Sharing the field among bonds: the XYZ model in a field on an open chain of six sites

Each site has a spin ½ with Pauli matrices X, Y, Z, and a string is a product of these. Enclose the lowest eigenvalue E₀ of
  (a) H = −3X₁X₂ − 2Y₁Y₂ − Z₁Z₂ − 4X₂X₃ − 2Y₂Y₃ + Z₂Z₃ − 3X₃X₄ − 2Y₃Y₄ − 4X₄X₅ − 2Y₄Y₅ + Z₄Z₅ − 3X₅X₆ − 2Y₅Y₆ − Z₅Z₆ − 3Z₁ − 4Z₂ − 4Z₃ − 4Z₄ − 4Z₅ − 3Z₆
  (b) H = −5X₁X₂ − Y₁Y₂ − 5X₂X₃ − Y₂Y₃ − Z₂Z₃ − 4X₃X₄ − Y₃Y₄ − 5X₄X₅ − Y₄Y₅ − Z₄Z₅ − 4X₅X₆ − Y₅Y₆ − Z₅Z₆ − 2Z₁ − 6Z₂ − 2Z₃ − 8Z₄ − 6Z₅ − 2Z₆
  (c) H = 4X₁X₂ − 2Y₁Y₂ − 2X₂X₃ − Y₂Y₃ − 3X₃X₄ − Y₃Y₄ + 4X₄X₅ − Y₄Y₅ + 4X₅X₆ − Y₅Y₆ − 6Z₁ − Z₂ − 4Z₃ − 4Z₄ − 6Z₅ − 4Z₆

Bounds are rounded outwards (lower ones down, upper ones up). Percentages come from the rounded numbers as printed.

(a) Giving each term its own lowest eigenvalue, E₀ ≥ −53. On one bond, ZZ = q = ±1 is conserved, so YY = −qXX and the second Z is q times the first. That leaves two anticommuting strings, so xXX + yYY + zZZ with fields −b and −b′ has the lowest level qz − √((x − qy)² + (b + qb′)²), listed below for q = 1 and then −1. Each site's field may be divided among its bonds so as to raise the total. Split H into the left sides of
  −3X₁X₂ − 2Y₁Y₂ − Z₁Z₂ − 3Z₁ − (1/2)Z₂ ≥ min(−1 − √(1² + (7/2)²), 1 − √(5² + (5/2)²)) = −1 − √53/2
  −4X₂X₃ − 2Y₂Y₃ + Z₂Z₃ − (7/2)Z₂ − (7/2)Z₃ ≥ min(1 − √(2² + 7²), −1 − √(6² + 0²)) = −7
  −3X₃X₄ − 2Y₃Y₄ − (1/2)Z₃ − (1/2)Z₄ ≥ min(−√(1² + 1²), −√(5² + 0²)) = −5
  −4X₄X₅ − 2Y₄Y₅ + Z₄Z₅ − (7/2)Z₄ − (7/2)Z₅ ≥ −7
  −3X₅X₆ − 2Y₅Y₆ − Z₅Z₆ − (1/2)Z₅ − 3Z₆ ≥ −1 − √53/2
So E₀ ≥ −21 − √53 ≥ −28.2802.

For an upper bound, take these blocks side by side (unnormalized, with Z = 1 on ↑):
  3|↑⟩ + |↓⟩ on site 1, with ⟨X₁⟩ = 3/5, ⟨Y₁⟩ = 0, ⟨Z₁⟩ = 4/5
  5|↑↑⟩ + 4|↑↓⟩ + 3|↓↑⟩ + |↓↓⟩ on sites 2 and 3, with ⟨X₂⟩ = 38/51, ⟨Y₂⟩ = ⟨Y₃⟩ = 0, ⟨Z₂⟩ = 31/51, ⟨X₃⟩ = 46/51, ⟨Z₃⟩ = 1/3, ⟨X₂X₃⟩ = 2/3, ⟨Y₂Y₃⟩ = 14/51, ⟨Z₂Z₃⟩ = 1/51
  5|↑↑⟩ + 3|↑↓⟩ + 4|↓↑⟩ + |↓↓⟩ on sites 4 and 5, with ⟨X₄⟩ = 46/51, ⟨Y₄⟩ = ⟨Y₅⟩ = 0, ⟨Z₄⟩ = 1/3, ⟨X₅⟩ = 38/51, ⟨Z₅⟩ = 31/51, ⟨X₄X₅⟩ = 2/3, ⟨Y₄Y₅⟩ = 14/51, ⟨Z₄Z₅⟩ = 1/51
  3|↑⟩ + |↓⟩ on site 6, with ⟨X₆⟩ = 3/5, ⟨Y₆⟩ = 0, ⟨Z₆⟩ = 4/5
A term's mean is the product of its parts' means in the blocks. This gives ⟨H⟩ = −3·(3/5)·(38/51) − (4/5)·(31/51) − 4·(2/3) − 2·(14/51) + 1/51 − 3·(46/51)·(46/51) − 4·(2/3) − 2·(14/51) + 1/51 − 3·(38/51)·(3/5) − (31/51)·(4/5) − 3·(4/5) − 4·(31/51) − 4·(1/3) − 4·(1/3) − 4·(31/51) − 3·(4/5) ≤ −24.8170.

Hence −28.2802 ≤ E₀ ≤ −24.8170, a gap of 14% of the trial energy's depth below the spectrum's mean (at 0). Numerically (uncertified) E₀ ≈ −25.6956, so the lower bound has 75% of the slack.

(b) Term by term, E₀ ≥ −57. Split H into the left sides of
  −5X₁X₂ − Y₁Y₂ − 2Z₁ − (5/2)Z₂ ≥ min(−√(4² + (9/2)²), −√(6² + (1/2)²)) = −√145/2
  −5X₂X₃ − Y₂Y₃ − Z₂Z₃ − (7/2)Z₂ − Z₃ ≥ min(−1 − √(4² + (9/2)²), 1 − √(6² + (5/2)²)) = −1 − √145/2
  −4X₃X₄ − Y₃Y₄ − Z₃ − 4Z₄ ≥ min(−√(3² + 5²), −√(5² + 3²)) = −√34
  −5X₄X₅ − Y₄Y₅ − Z₄Z₅ − 4Z₄ − 3Z₅ ≥ min(−1 − √(4² + 7²), 1 − √(6² + 1²)) = −1 − √65
  −4X₅X₆ − Y₅Y₆ − Z₅Z₆ − 3Z₅ − 2Z₆ ≥ min(−1 − √(3² + 5²), 1 − √(5² + 1²)) = −1 − √34
So E₀ ≥ −3 − 2√34 − √65 − √145 ≥ −34.7658.

For an upper bound, take these blocks side by side:
  3|↑⟩ − 2|↓⟩ on site 1, with ⟨X₁⟩ = −12/13, ⟨Y₁⟩ = 0, ⟨Z₁⟩ = 5/13
  6|↑↑⟩ − 4|↑↓⟩ − 3|↓↑⟩ + 2|↓↓⟩ on sites 2 and 3, with ⟨X₂⟩ = −4/5, ⟨Y₂⟩ = ⟨Y₃⟩ = ⟨Y₂Y₃⟩ = 0, ⟨Z₂⟩ = 3/5, ⟨X₃⟩ = −12/13, ⟨Z₃⟩ = 5/13, ⟨X₂X₃⟩ = 48/65, ⟨Z₂Z₃⟩ = 3/13
  7|↑↑⟩ − 2|↑↓⟩ − 2|↓↑⟩ + |↓↓⟩ on sites 4 and 5, with ⟨X₄⟩ = ⟨X₅⟩ = −16/29, ⟨Y₄⟩ = ⟨Y₅⟩ = 0, ⟨Z₄⟩ = ⟨Z₅⟩ = 24/29, ⟨X₄X₅⟩ = 11/29, ⟨Y₄Y₅⟩ = −3/29, ⟨Z₄Z₅⟩ = 21/29
  3|↑⟩ − |↓⟩ on site 6, with ⟨X₆⟩ = −3/5, ⟨Y₆⟩ = 0, ⟨Z₆⟩ = 4/5
This gives ⟨H⟩ = −5·(−12/13)·(−4/5) − 5·(48/65) − 3/13 − 4·(−12/13)·(−16/29) − 5·(11/29) + 3/29 − 21/29 − 4·(−16/29)·(−3/5) − (24/29)·(4/5) − 2·(5/13) − 6·(3/5) − 2·(5/13) − 8·(24/29) − 6·(24/29) − 2·(4/5) ≤ −32.4806.

Hence −34.7658 ≤ E₀ ≤ −32.4806, a gap of 7.0% of the trial energy's depth below the spectrum's mean (at 0). Numerically E₀ ≈ −33.2471, so the lower bound has 66% of the slack.

(c) Term by term, E₀ ≥ −48. Split H into the left sides of
  4X₁X₂ − 2Y₁Y₂ − 6Z₁ ≥ min(−√(6² + 6²), −√(2² + 6²)) = −6√2
  −2X₂X₃ − Y₂Y₃ − Z₂ − 2Z₃ ≥ min(−√(1² + 3²), −√(3² + 1²)) = −√10
  −3X₃X₄ − Y₃Y₄ − 2Z₃ − (3/2)Z₄ ≥ min(−√(2² + (7/2)²), −√(4² + (1/2)²)) = −√65/2
  4X₄X₅ − Y₄Y₅ − (5/2)Z₄ − (7/2)Z₅ ≥ min(−√(5² + 6²), −√(3² + 1²)) = −√61
  4X₅X₆ − Y₅Y₆ − (5/2)Z₅ − 4Z₆ ≥ min(−√(5² + (13/2)²), −√(3² + (3/2)²)) = −√269/2
So E₀ ≥ −6√2 − √10 − √61 − √65/2 − √269/2 ≥ −31.6896.

For an upper bound, start from the state with Z₁ = Z₂ = Z₃ = Z₄ = Z₅ = Z₆ = 1. With c = cos θ and s = sin θ, U = exp(iθG/2) has U†PU = cP + i·sPG if P anticommutes with G. Apply U in turn for
  G = Y₁X₂, c₁ = 4/5, s₁ = 3/5
  G = Y₄X₅, c₂ = 15/17, s₂ = 8/17
  G = X₅Y₆, c₃ = 15/17, s₃ = 8/17
  G = Y₃X₄, c₄ = 24/25, s₄ = −7/25
Only products of the fixed strings have nonzero means in the starting state, so ⟨X₁X₂⟩ = −s₁ = −3/5, ⟨Y₁Y₂⟩ = s₁ = 3/5, ⟨X₂X₃⟩ = ⟨Y₂Y₃⟩ = 0, ⟨X₃X₄⟩ = −s₄ = 7/25, ⟨Y₃Y₄⟩ = c₂s₄ = −21/85, ⟨X₄X₅⟩ = −s₂ = −8/17, ⟨Y₄Y₅⟩ = s₂c₃c₄ = 576/1445, ⟨X₅X₆⟩ = −s₃ = −8/17, ⟨Y₅Y₆⟩ = c₂s₃ = 120/289, ⟨Z₁⟩ = ⟨Z₂⟩ = c₁ = 4/5, ⟨Z₃⟩ = c₄ = 24/25, ⟨Z₄⟩ = c₂c₄ = 72/85, ⟨Z₅⟩ = c₂c₃ = 225/289, ⟨Z₆⟩ = c₃ = 15/17. This gives ⟨H⟩ = 4·(−3/5) − 2·(3/5) − 3·(7/25) + 21/85 + 4·(−8/17) − 576/1445 + 4·(−8/17) − 120/289 − 6·(4/5) − 4/5 − 4·(24/25) − 4·(72/85) − 6·(225/289) − 4·(15/17) ≤ −29.8004.

Hence −31.6896 ≤ E₀ ≤ −29.8004, a gap of 6.3% of the trial energy's depth below the spectrum's mean (at 0). Numerically E₀ ≈ −30.0512, so the lower bound has 87% of the slack.